LiBe⁶⁺ at a bond length of 1: a moment bootstrap for the energy, and which identities to add

An electron moves around two fixed nuclei on the z axis: A, of charge 4, at z = −0.5, and B, of charge 3, at z = 0.5. Its distances are a from A and b from B. E is the ground-state energy. In atomic units, without the constant Coulomb energy between A and B,
  H = −∇²/2 + V, with V = −4/a − 3/b.
A large variational calculation gives E ≈ −11.15937 (computed), and the continuum starts at 0. The task is to prove a lower bound without a basis set.

The configurations are |a − b| ≤ 1 ≤ a + b. Let c = (a² + b² − 1)/(2ab), the cosine of the angle between the directions to A and B. The lowest state is unique and has no nodes, so it is a function of a and b. With Δ = ∇²,
  |∇a|² = 1, |∇b|² = 1, ∇a·∇b = c, Δa = 2/a, Δb = 2/b.

Let ψ be the lowest state, ⟨X⟩ the mean of X with weight |ψ|², and g = ∇ ln ψ. For any function f, ⟨f(H − E)⟩ = 0, which after integrating by parts reads
  ⟨f|g|²/2 + f(V − E) − Δf/4⟩ = 0.
For any vector field Y, integrating by parts gives
  ⟨Y·g + div Y/2⟩ = 0,
where div(h∇v) = ∇h·∇v + hΔv. Here Y and ∇f must stay bounded near the charges, have no jumps, and grow at most like a power, so that no boundary term is left. The bootstrap keeps a few of these identities, forgets that they come from a wave function, and allows any probability distribution of the configuration and of g that satisfies them. The bound is the lowest energy of any allowed distribution. An identity that this distribution already satisfies can't improve it alone. One that it violates may not either, if other distributions tie with it. To prove a bound, add the identities with multipliers, so that f and Y become sums. Completing the square in g gives
  ⟨f(V − E) − Δf/4 + div Y/2 − |Y|²/(2f)⟩ ≤ 0, provided that f ≥ 0.
So if the function in these brackets is nowhere negative with E₀ in place of E, then (E − E₀)⟨f⟩ ≥ 0, and E ≥ E₀. “Proved” means that this was verified rigorously for all configurations by Bernstein subdivision. Proved bounds are rounded down, and the gaps and their percentages come from the bounds and E as printed. Limits are for ε → 0⁺, and a vanishing probability can still add to a mean that is large there. The distributions are rounded, so they meet even the kept identities only to within about 3% of their terms.

Each round scans a list of 21 simple identities for single additions, taking each f with its matching Y. It also looks for groups, by adding all the identities up to some degree and, if they gain, dropping the least useful in turn. It sets aside additions that gain too little, are numerically doubtful, or would bring more than 6 new identities or 17 in all. Of the rest it keeps the one with the largest estimate of ln(old gap/new gap)/(n + 1), even if another has a better bound. Here n is the number of identities added, and the gap is to the computed E. Any other additions shown are picked afterwards, and only if their bounds are worse and don't nearly tie. The tests on the distributions also come afterwards, and play no part in the choice.

Start with (1), (2) and (3):
  (1) f = 1: ⟨|g|²⟩/2 − 4⟨1/a⟩ − 3⟨1/b⟩ − E = 0.
  (2) Y = ∇a: ⟨∇a·g⟩ + ⟨1/a⟩ = 0.
  (3) Y = ∇b: ⟨∇b·g⟩ + ⟨1/b⟩ = 0.
With f = 1 and Y = 4∇a + 3∇b, E ≥ −24.5 is proved, which leaves a gap of 13 to the computed E.
The allowed distribution with the lowest energy is about this one (computed), which no wave function has:
  probability 1 at a = 0.5, b = 1.5 (on the axis, on the side of A), with g = −4∇a − 3∇b
  probability 6.3ε at a = 1 + ε, b = ε (at B), with g = −4∇a − 3∇b
  probability 5ε at a = ε, b = 1 + ε (at A), with g = −4∇a − 3∇b

Round 1. Some of the candidate identities, tested on this distribution with E = −24.5:
  (4) f = a: ⟨a|g|²⟩/2 − ⟨1/a⟩/2 − 4 − 3⟨a/b⟩ − E⟨a⟩ = 0.
    Here the left side is 12.3 − 3.5 − 4.0 − 19.9 + 12.3 ≈ −2.8.
  (5) Y = a∇a: ⟨a∇a·g⟩ + 3/2 = 0.
    Here the left side is −3.50 + 1.50 ≈ −2.00.
  (6) Y = a∇b: ⟨a∇b·g⟩ + ⟨a/b⟩ + ⟨c⟩/2 = 0.
    Here the left side is −3.50 + 6.63 + 0.50 ≈ 3.63.
  (7) f = ab: ⟨ab|g|²⟩/2 − ⟨a/b⟩/2 − ⟨b/a⟩/2 − 3⟨a⟩ − 4⟨b⟩ − ⟨c⟩/2 − E⟨ab⟩ = 0.
    Here the left side is 18.4 − 3.3 − 4.0 − 1.5 − 6.0 − 0.5 + 18.4 ≈ 21.5.
  (8) Y = ab∇a: ⟨ab∇a·g⟩ + 3⟨b⟩/2 + ⟨ac⟩/2 = 0.
    Here the left side is −5.25 + 2.25 + 0.25 ≈ −2.75.
  (9) Y = ab∇b: ⟨ab∇b·g⟩ + 3⟨a⟩/2 + ⟨bc⟩/2 = 0.
    Here the left side is −5.25 + 0.75 + 0.75 ≈ −3.75.
  (10) f = ab²: ⟨ab²|g|²⟩/2 − 3⟨a⟩/2 − ⟨b²/a⟩/2 − 3⟨ab⟩ − 4⟨b²⟩ − ⟨bc⟩ − E⟨ab²⟩ = 0.
    Here the left side is 27.6 − 0.8 − 4.8 − 2.3 − 9.0 − 1.5 + 27.6 ≈ 36.8.
  (11) Y = ab²∇a: ⟨ab²∇a·g⟩ + 3⟨b²⟩/2 + ⟨abc⟩ = 0.
    Here the left side is −7.88 + 3.38 + 0.75 ≈ −3.75.
  (12) Y = ab²∇b: ⟨ab²∇b·g⟩ + 2⟨ab⟩ + ⟨b²c⟩/2 = 0.
    Here the left side is −7.88 + 1.50 + 1.13 ≈ −5.25.
  (13) f = b: ⟨b|g|²⟩/2 − ⟨1/b⟩/2 − 3 − 4⟨b/a⟩ − E⟨b⟩ = 0.
    Here the left side is 36.8 − 3.5 − 3.0 − 32.0 + 36.8 ≈ 35.1.
  (14) Y = b∇a: ⟨b∇a·g⟩ + ⟨b/a⟩ + ⟨c⟩/2 = 0.
    Here the left side is −10.5 + 8.0 + 0.5 ≈ −2.0.
  (15) Y = b∇b: ⟨b∇b·g⟩ + 3/2 = 0.
    Here the left side is −10.5 + 1.5 ≈ −9.0.
Adding identities to those kept so far would give (computed):
  (4), (5) and (6): E ≥ −12.8
  (7), (8) and (9): no gain (meaning under about 1% of what is left to gain)
  (10), (11) and (12): no gain
  (13), (14) and (15): E ≥ −12.3
  (5), (6), (13) and (14): E ≥ −11.7
Keep (5), (6), (13) and (14). Leaving one of them out would give, for example (computed):
  (5), (13) and (14) alone: E ≥ −13.7
  (6), (13) and (14) alone: E ≥ −14.0
With f = 1 + 1.52b and Y = (4.02 − 3.3a + 6.6b)∇a + (1 + 3.5a)∇b, E ≥ −11.71 is proved, which leaves a gap of 0.55.
The allowed distribution with the lowest energy is about this one (computed), which no wave function has:
  probability 0.402 at a = 0.29, b = 1.29 (on the axis, on the side of A), with g = −3.91∇a − 0.68∇b
  probability 0.28 at a = 0.165, b = 0.835 (between A and B, on the side of A), with g = −3.96∇a − 0.7∇b
  probability 0.22 at a = 1.18, b = 0.33 (on the side of B), with g = −1.53∇a − 3.42∇b
  probability 0.098 at a = 0.87, b = 0.13 (between A and B, on the side of B), with g = −1.68∇a − 3.38∇b

Round 2. Some of the candidate identities, tested on this distribution with E = −11.71:
  (16) f = b²: ⟨b²|g|²⟩/2 − 3/2 − 4⟨b²/a⟩ − 3⟨b⟩ − E⟨b²⟩ = 0.
    Here the left side is 8.3 − 1.5 − 14.0 − 2.5 + 10.4 ≈ 0.7.
  (17) Y = b²∇a: ⟨b²∇a·g⟩ + ⟨b²/a⟩ + ⟨bc⟩ = 0.
    Here the left side is −3.79 + 3.51 + 0.32 ≈ 0.04.
  (18) Y = b²∇b: ⟨b²∇b·g⟩ + 2⟨b⟩ = 0.
    Here the left side is −2.54 + 1.68 ≈ −0.86.
  (7) as above.
    Here the left side is 2.70 − 0.79 − 1.64 − 1.52 − 3.35 − 0.08 + 3.35 ≈ −1.33.
  (8) as above.
    Here the left side is −1.12 + 1.26 + 0.08 ≈ 0.22.
  (9) as above.
    Here the left side is −0.961 + 0.761 + 0.159 ≈ −0.041.
  (15) as above.
    Here the left side is −1.96 + 1.50 ≈ −0.46.
  (4) as above.
    Here the left side is 4.29 − 1.69 − 4.00 − 4.76 + 5.94 ≈ −0.22.
  (10) as above.
    Here the left side is 2.51 − 0.76 − 1.76 − 0.86 − 3.56 − 0.32 + 3.00 ≈ −1.75.
  (11) as above.
    Here the left side is −1.10 + 1.33 + 0.16 ≈ 0.39.
  (12) as above.
    Here the left side is −0.912 + 0.571 + 0.244 ≈ −0.097.
Adding identities to those kept so far would give (computed):
  (16), (17) and (18): E ≥ −11.52
  (7), (8) and (9): E ≥ −11.38
  (15): E ≥ −11.62
  (4): E ≥ −11.66
  (10), (11) and (12): E ≥ −11.45
Keep (7), (8) and (9). Leaving one of them out would give, for example (computed):
  (7) and (8) alone: no gain
  (7) and (9) alone: no gain
With f = 1 + 0.08b + 0.07ab and Y = (3.493 − 2.68a + 0.9b + 2.4ab)∇a + (0.375 + 3.1a − 2.7ab)∇b, E ≥ −11.39 is proved, which leaves a gap of 0.23.
The allowed distribution with the lowest energy is about this one (computed), which no wave function has:
  probability 0.718 at a = 0.252, b = 0.989 (on the side of A), with g = −3.93∇a − 0.44∇b
  probability 0.077 at a = 0.12, b = 1.12 (on the axis, on the side of A), with g = −4.1∇a − 0.35∇b
  probability 0.074 at a = 1.6, b = 0.6 (on the axis, on the side of B), with g = −1.84∇a − 2.46∇b
  probability 0.071 at a = 0.865, b = 0.135 (between A and B, on the side of B), with g = −1.55∇a − 2.69∇b
  probability 0.06 at a = 1.2, b = 1.4 (on the side of A), with g = −4.53∇a + 0.36∇b
  probability 0.0038ε² at a = 1/ε + 1, b = 1/ε (far away, on the axis, on the side of B), with g = −34.3∇a + 38.6∇b

Round 3. Some of the candidate identities, tested on this distribution with E = −11.39:
  (10) as above.
    Here the left side tends to +∞.
  (11) as above.
    Here the left side tends to +∞.
  (4) as above.
    Here the left side is 3.33 − 1.83 − 4.00 − 2.68 + 5.03 ≈ −0.15.
  (17) as above.
    Here the left side is −3.81 + 3.71 + 0.24 ≈ 0.14.
  (12) as above.
    Here the left side tends to +∞.
Adding identities to those kept so far would give (computed):
  (4): E ≥ −11.363
  (17): E ≥ −11.363
  (10), (11) and (12): E ≥ −11.301
Keep (10), (11) and (12). Leaving one of them out would give, for example (computed):
  (10) and (11) alone: E ≥ −11.315
With f = 1 + 0.25b − 0.56ab + 0.211ab² and Y = (3.403 − 2.53a + 1.49b + 0.4ab + 0.2ab²)∇a + (0.474 + 2.7a − 3.2ab + 0.8ab²)∇b, E ≥ −11.306 is proved, which leaves a gap of 0.15.
The allowed distribution with the lowest energy is about this one (computed), which no wave function has:
  probability 0.302 at a = 0.177, b = 1.177 (on the axis, on the side of A), with g = −3.94∇a − 0.39∇b
  probability 0.25 at a = 0.24, b = 0.76 (between A and B, on the side of A), with g = −3.61∇a − 0.58∇b
  probability 0.19 at a = 0.376, b = 1.011 (on the side of A), with g = −3.74∇a − 0.52∇b
  probability 0.11 at a = 0.9, b = 1.18 (on the side of A), with g = −3.69∇a − 0.53∇b
  probability 0.091 at a = 1.46, b = 0.69 (on the side of B), with g = −1.69∇a − 2.32∇b
  probability 0.057 at a = 0.865, b = 0.135 (between A and B, on the side of B), with g = −1.51∇a − 2.52∇b
  probability 0.025ε³ at a = 1/ε, b = 1/ε + 1 (far away, on the axis, on the side of A), with g = −0.95∇a − 3.79∇b

Round 4. Some of the candidate identities, tested on this distribution with E = −11.306:
  (4) as above.
    Here the left side is 3.10 − 1.75 − 4.00 − 2.51 + 5.27 ≈ 0.11.
  (15) as above.
    Here the left side is −1.80 + 1.50 ≈ −0.30.
  (17) as above.
    Here the left side is −3.76 + 3.68 + 0.32 ≈ 0.24.
  (18) as above.
    Here the left side is −2.19 + 1.88 ≈ −0.31.
Adding identities to those kept so far would give (computed):
  (4): E ≥ −11.289
  (15): E ≥ −11.245
  (17): E ≥ −11.243
  (18): E ≥ −11.277
Keep (17). With f = 1 + 0.119b − 0.8ab + 0.52ab² and Y = (3.648 − 2.59a + 0.1b + 0.2ab + 0.6b² + 0.9ab²)∇a + (0.4087 + 2.38a − 3.1ab + ab²)∇b, E ≥ −11.246 is proved, which leaves a gap of 0.087.

Round 5. Adding identities to those kept so far would give (computed):
  (4), (15) and (16): E ≥ −11.213
  (4): E ≥ −11.240
  (15): E ≥ −11.237
Keep (4), (15) and (16). Leaving one of them out would give, for example (computed):
  (15) and (16) alone: E ≥ −11.235
  (4) and (15) alone: E ≥ −11.234
With f = 1 + a + 3.4945b − 4.472ab − 2b² + 3.13ab² and Y = (2.622 − 0.093a + 13.7b − 13ab − 6.5b² + 11ab²)∇a + (3.045 + 2.564a − 2.5b − 3.2ab + 1.8ab²)∇b, E ≥ −11.215 is proved, which leaves a gap of 0.056.

With 17 identities, the gap is 0.42% of the first one, and 0.50% of the binding energy.